Bosons with frustrated hopping on the face-centred cubic lattice at filling 1

Each site of the infinite face-centred cubic lattice holds any number of bosons, n = b†b. A site has 12 neighbours.
H = Σ_⟨ij⟩ K_ij + Σ u_i, with K_ij = b_i†b_j + h.c. and u = 6n(n − 1).
Bound e, the lowest energy per site at mean density ⟨n⟩ = 1.

Bounds and percentage ranges are rounded outwards (lower ends down, upper ends up). Gaps and other percentages come from the printed numbers.

Anderson's bound writes H as a sum of overlapping cluster Hamiltonians h, each at least its lowest level. A chemical potential handles the density: replacing u by v = u + 1.1n shifts e by 1.1. Each h conserves N = Σ n, so small N can be diagonalized (levels at or near the minimum are rounded down, to certified floors). For the tail of large N, h is bounded by a sum of one-site floors, since ±K_ij ≤ n_i + n_j.
A bond has h = K₁₂ + (1/12)(v₁ + v₂). On |0, 2⟩, |1, 1⟩, |2, 0⟩ it is [71/60, √2, 0; √2, 11/60, √2; 0, √2, 71/60]. For N = 0…4 the lowest levels are 0, −0.908, −1.3783, −1.371, −0.881. For whole n the floor is 0.5n² − (169/120)n ≥ n − 169/60 on each end, so h ≥ N − 169/30, which is at least −0.6334 from N = 5 on. So e ≥ −1.1 + 6 × (−1.3783) ≥ −9.370.

Trial states bound e from above. The best Gutzwiller product of one-site states that was found has probabilities P(0), P(1), … ≈ 0.142, 0.721, 0.133, 0.004, <0.001, … with |⟨b⟩| = 0.80; its phases are optimized over a 2-site cell. From its unrounded amplitudes, on-site energy 1.7544 and hopping −2.5596 give e ≤ −0.805. Products of clusters of 2 sites, holding 1/12 of the bonds, give −0.838. Those of 3 and 1 sites, holding 1/8 of the bonds, give −0.848. Those of 4 sites, holding 1/4 of the bonds, give −0.885.

In the table, a cluster's bonds first have equal weights within a class, each with its share of its ends. Then each u, n and bond gets its own weight. The chemical potential is optimized for every entry. Sectors up to the listed N are certified one by one. A 4-clique is four mutually bonded sites, and also counts as two triangles on one bond. Gaps from the reweighted bounds to −0.885 are relative to T = 2.55, the size of the hopping energy in the cluster product.
clusters | sites | N ≤ | states in the largest sector | e ≥ (equal) | e ≥ (reweighted) | gap | seconds
bonds | 2 | 24 | 25 | −9.370 | −9.370 | 333% | 0.08
pairs of adjacent bonds | 3 | 8 | 45 | −8.716 | −8.687 | 306% | 0.1
triangles | 3 | 8 | 45 | −3.881 | −3.881 | 117% | 0.04
4-cliques | 4 | 10 | 286 | −2.556 | −2.556 | 66% | 0.1
two triangles on one bond | 4, 4, 4 | 13 | 560 | −3.793 | −2.559 | 66% | 4

At the optimum the 4-site cluster has N = 4, and P(n) ≈ 0.071, 0.860, 0.068, 0.001, <0.001, …, against 0.135, 0.734, 0.127, 0.004, <0.001, … in the cluster product. Thus −2.556 ≤ e ≤ −0.885, and the Gutzwiller bound is too high by 3.1% to 69% of T.

With the hopping scaled by s, using reweighted 4-cliques:
s | e ≥ | Gutzwiller e ≤ | its largest |⟨b⟩|
1/4 | −0.326 | 0.000 | 0
1/2 | −0.962 | 0.000 | 0
3/4 | −1.725 | −0.248 | 0.67
5/4 | −3.430 | −1.498 | 0.86
3/2 | −4.332 | −2.267 | 0.89
2 | −6.190 | −3.934 | 0.93
As e is concave in s, the true hopping energy at s = 1 is at least (−6.19 + 0.885)/1 = −5.305 and at most (−0.885 + 0.326)/0.75 < −0.745.